Replacing the long-range repulsion in a 12-dot piece of the triangular lattice by a short-range lower bound

The dots, with one orbital each, lie on a triangular grid:

 1   2   3   4   5   6
   7       8       9
    10  11  12

The 16 nearest-neighbour bonds are 1–2–3–4–5–6, 10–11–12, 1–7, 2–7, 3–8, 4–8, 5–9, 6–9, 7–10, 8–11 and 8–12. The Hamiltonian is H = −t Σ hᵢⱼ + U Σ nᵢ↑nᵢ↓ + Σ Vᵢⱼnᵢnⱼ, where hᵢⱼ = Σσ (c†ᵢσ cⱼσ + h.c.) hops along a bond. Here t = 1 and U = 6, so energies are in units of t. The last sum has each pair of dots once. At r spacings apart, Vᵢⱼ is 2/r rounded to 0.01.

E₀ is the lowest energy of this finite extended Hubbard model with three electrons. How much of the repulsion can a short-range model keep, while staying below it as an operator?

Bounds are rounded outwards (lower ones down, upper ones up), and the uniform repulsion W is rounded down. Errors come from the printed numbers.

Up to one-body terms the repulsion is ½Σᵢⱼ Vᵢⱼnᵢnⱼ, with Vᵢᵢ = U. Some of its rows are:
dot 1: 6.00, 2.00, 1.00, 0.67, 0.50, 0.40, 2.00, 0.76, 0.44, 1.00, 0.76, 0.58
dot 2: 2.00, 6.00, 2.00, 1.00, 0.67, 0.50, 2.00, 1.15, 0.55, 1.15, 1.00, 0.76
dot 3: 1.00, 2.00, 6.00, 2.00, 1.00, 0.67, 1.15, 2.00, 0.76, 1.00, 1.15, 1.00
dot 4: 0.67, 1.00, 2.00, 6.00, 2.00, 1.00, 0.76, 2.00, 1.15, 0.76, 1.00, 1.15
dot 5: 0.50, 0.67, 1.00, 2.00, 6.00, 2.00, 0.55, 1.15, 2.00, 0.58, 0.76, 1.00
dot 6: 0.40, 0.50, 0.67, 1.00, 2.00, 6.00, 0.44, 0.76, 2.00, 0.46, 0.58, 0.76

Put xᵢ = nᵢ − ρᵢ, with ρ = (0.27, 0.28, 0.18, 0.15, 0.32, 0.35, 0.31, 0.3, 0.29, 0.14, 0.24, 0.17) rounded from the density of H's numerical ground state, so that Σxᵢ = 0; all eigenvalues below are on such neutral vectors. If V − W is positive semidefinite on them, dropping ½x·(V − W)x can only lower the energy. This is Onsager's argument, and it leaves the repulsion W and a one-body potential. The simpler model's ground state, tried in the full H, also gives an upper bound. A uniform on-site W can be as large as V's least eigenvalue, 3.295, whose charge pattern is (0.04, −0.46, 0.49, −0.19, 0.17, −0.07, 0.38, −0.31, −0.02, −0.35, 0.33, 0.001). With W = 3.29, the dropped term's mean in H's numerical ground state is spread over V's eigenvectors as follows.

eigenvalue v | ⟨x²⟩ along it | ½(v − 3.29)⟨x²⟩
3.295 | 0.2380 | 0.001
3.336 | 0.2306 | 0.005
3.550 | 0.2309 | 0.030
3.823 | 0.2605 | 0.069
3.827 | 0.2925 | 0.079
4.005 | 0.2992 | 0.107
4.416 | 0.2350 | 0.132
4.942 | 0.1791 | 0.148
6.364 | 0.1456 | 0.224
7.133 | 0.0782 | 0.150
9.059 | 0.0318 | 0.092

A small semidefinite program then chooses, for each of three ranges, a W that is positive semidefinite on neutral vectors and makes that mean nearly least, and V − W ⪰ 0 is checked exactly after rounding. The longest-ranged W is not shown. The table has each entry where some W isn't 0.

dot or pair | V | W on-site | W up to one bond
1 | 6.00 | 3.95 | 5.05
2 | 6.00 | 3.39 | 4.79
3 | 6.00 | 3.06 | 4.36
4 | 6.00 | 2.91 | 4.40
5 | 6.00 | 3.46 | 4.93
6 | 6.00 | 3.93 | 5.16
7 | 6.00 | 3.47 | 4.66
8 | 6.00 | 3.43 | 4.20
9 | 6.00 | 3.86 | 4.69
10 | 6.00 | 2.90 | 4.36
11 | 6.00 | 3.34 | 4.71
12 | 6.00 | 3.84 | 4.55
1–2 | 2.00 | 0 | 1.04
1–7 | 2.00 | 0 | 0.98
2–3 | 2.00 | 0 | 0.77
2–7 | 2.00 | 0 | 0.86
3–4 | 2.00 | 0 | 0.66
3–8 | 2.00 | 0 | 0.52
4–5 | 2.00 | 0 | 0.75
4–8 | 2.00 | 0 | 0.50
5–6 | 2.00 | 0 | 1.14
5–9 | 2.00 | 0 | 0.96
6–9 | 2.00 | 0 | 1.03
7–10 | 2.00 | 0 | 0.70
8–11 | 2.00 | 0 | 0.73
8–12 | 2.00 | 0 | 0.62
10–11 | 2.00 | 0 | 0.80
11–12 | 2.00 | 0 | 0.93

Each interacting model's energy is certified by Cholesky factorization in every spin sector, in about 0.05 s. The best determinant found gives −4.684, which is 0.145 above the last row's upper bound. Errors are measured from that bound, as shares of this correlation energy.

W | largest eigenvalue of V − W | dropped term's mean in H's state | Σ⟨nᵢ↑nᵢ↓⟩ in the simpler model | E₀ ≥ | E₀ ≤ | lower bound's error
none (Hartree) | 9.06 | 4.691 | 0.18 | −10.067 | −3.664 | 3612%
uniform on-site | 5.77 | 1.037 | 0.04 | −5.986 | −4.648 | 798%
on-site | 5.49 | 0.800 | 0.05 | −5.792 | −4.588 | 664%
up to one bond | 2.34 | 0.242 | 0.02 | −5.081 | −4.820 | 174%
up to two bonds | 1.72 | 0.098 | 0.02 | −4.930 | −4.827 | 70%
all of V | 0.00 | 0.000 | 0.01 | −4.830 | −4.829 | –

Cutting V off in the fluctuations x, while keeping the one-body potential, isn't safe. Taking U alone or U and the bonds' Vᵢⱼ as W leaves least eigenvalues of −2.71 and −3.22 in V − W, and gives energies of about −2.900 and −4.613, both above E₀.